A trapped atom with Weyl spin–orbit coupling

A spin-½ particle in three continuum dimensions has H = ½p² + ½r² + 1.5σ·p + ½σ·L, with Pauli matrices σ and ħ = m = 1. Enclose E, the lowest level of total angular momentum J = 3/2.

Bounds, including intermediate ones, are rounded outwards (lower ones down, upper ones up). Relative gaps and percentages come from the printed numbers.

The oscillator states (n, ℓ) in this sector have ℓ = 1 or 2, and energy 2n + ℓ + 3/2. On them σ·L = 1 and −3. The term in σ·p joins (n, 1) to (n, 2), with the squared element 2.25(n + 5/2), and (n, 2) to (n + 1, 1), with 2.25(n + 1). The sector is a chain with energies aᵢ and bonds bᵢ from i to i + 1:
i | n, ℓ | aᵢ | bᵢ²
0 | 0, 1 | 3 | 5.625
1 | 0, 2 | 2 | 2.25
2 | 1, 1 | 5 | 7.875
3 | 1, 2 | 4 | 4.5
4 | 2, 1 | 7 | 81/8
5 | 2, 2 | 6 | 6.75
6 | 3, 1 | 9 | 99/8
7 | 3, 2 | 8 | 9
8 | 4, 1 | 11 | 14.625
9 | 4, 2 | 10 | 11.25
10 | 5, 1 | 13 | 16.875
11 | 5, 2 | 12 | 13.5

Cutting the chain gives upper bounds. For lower bounds, Cauchy–Schwarz trades each bond b of the tail for shifts −w and −b²/w of its two sites. If the tail then stays above ε, there are at most as many levels below ε as negative pivots dᵢ = aᵢ − ε − bᵢ²/dᵢ₊₁.

Keep 5 sites, with w alternating between 2 and 1.2 from b₄ on. Site 5 becomes 6 − 1.2 − (81/8)/2 ≥ −0.263, and site 6 becomes 9 − 2 − 6.75/1.2 ≥ 1.375. Every two sites these rise by 0.88 and 0.13. At ε = −0.379:
  d₄ = 7.379 − 2 ≈ 5.379
  d₃ = 4.379 − 4.5/5.379 ≈ 3.54241
  d₂ = 5.379 − 7.875/3.54241 ≈ 3.15594
  d₁ = 2.379 − 2.25/3.15594 ≈ 1.66606
  d₀ = 3.379 − 5.625/1.66606 ≈ 0.0028
With no negative pivots, E ≥ −0.379. The plain cut at ε = −0.362 has
  d₄ = 7.362
  d₃ = 4.362 − 4.5/7.362 ≈ 3.75075
  d₂ = 5.362 − 7.875/3.75075 ≈ 3.26242
  d₁ = 2.362 − 2.25/3.26242 ≈ 1.67233
  d₀ = 3.362 − 5.625/1.67233 ≈ −0.0016
With one negative pivot, E ≤ −0.362.

Keep 10 sites, with w alternating between 1.2 and 1.6 from b₉ on. Site 10 becomes 13 − 1.6 − 11.25/1.2 ≥ 2.0250000, and site 11 becomes 12 − 1.2 − 16.875/1.6 ≥ 0.2531250. Every two sites these rise by 0.13 and 0.59. At ε = −0.3764712:
  d₉ = 10.3764712 − 1.2 ≈ 9.1764712
  d₈ = 11.3764712 − 14.625/9.1764712 ≈ 9.7827213
  d₇ = 8.3764712 − 9/9.7827213 ≈ 7.45648179
  d₆ = 9.3764712 − (99/8)/7.45648179 ≈ 7.716841317
  d₅ = 6.3764712 − 6.75/7.716841317 ≈ 5.5017609756
  d₄ = 7.3764712 − (81/8)/5.5017609756 ≈ 5.5361513379
  d₃ = 4.3764712 − 4.5/5.5361513379 ≈ 3.56363214894
  d₂ = 5.3764712 − 7.875/3.56363214894 ≈ 3.16664715788
  d₁ = 2.3764712 − 2.25/3.16664715788 ≈ 1.66594050687
  d₀ = 3.3764712 − 5.625/1.66594050687 ≈ 0.000000085
With no negative pivots, E ≥ −0.3764712. The plain cut at ε = −0.3764696 has
  d₉ = 10.3764696
  d₈ = 11.3764696 − 14.625/10.3764696 ≈ 9.96703069
  d₇ = 8.3764696 − 9/9.96703069 ≈ 7.473492547
  d₆ = 9.3764696 − (99/8)/7.473492547 ≈ 7.720617276
  d₅ = 6.3764696 − 6.75/7.720617276 ≈ 5.502187174
  d₄ = 7.3764696 − (81/8)/5.502187174 ≈ 5.536292289
  d₃ = 4.3764696 − 4.5/5.536292289 ≈ 3.563651243
  d₂ = 5.3764696 − 7.875/3.563651243 ≈ 3.166657398
  d₁ = 2.3764696 − 2.25/3.166657398 ≈ 1.665941205
  d₀ = 3.3764696 − 5.625/1.665941205 ≈ −0.00000010
With one negative pivot, E ≤ −0.3764696.

In exact arithmetic, with gaps relative to the oscillator energy 1:
sites | first w | lower | upper | relative gap | seconds
1 | 3.7 | −0.8 | 3.1 | 3.9 | 0.02
2 | 1.2 | −0.72 | 0.08 | 0.80 | 0.03
3 | 2.5 | −0.42 | −0.19 | 0.23 | 0.04
4 | 1.2 | −0.411 | −0.329 | 0.082 | 0.04
5 | 2 | −0.379 | −0.362 | 0.017 | 0.04
6 | 1.2 | −0.3778 | −0.3738 | 0.0040 | 0.03
8 | 1.2 | −0.376499 | −0.376398 | 1.0e-4 | 0.04
10 | 1.2 | −0.3764712 | −0.3764696 | 1.6e-6 | 0.04
12 | 1.2 | −0.376470814 | −0.376470797 | 1.7e-8 | 0.04

The eigenstate's weights on sites 0 to 9 are about 0.2617, 0.5305, 0.1190, 0.0738, 0.0108, 0.0036, 4.1e-4, 9.1e-5, 8.5e-6 and 1.4e-6 (uncertified). Second-order perturbation theory from site 1 gives 2 − 5.625/1 − 2.25/3 ≈ −4.375, which is below the best lower bound by 400% of 1.

The lowest level at four values of J:
J | without σ·p | lower | upper
1/2 | 1.5 | −0.81074 | −0.81073
3/2 | 2 | −0.37648 | −0.37647
5/2 | 2.5 | 0.09576 | 0.09577
7/2 | 3 | 0.58453 | 0.58454
Of these, J = 1/2 is the lowest.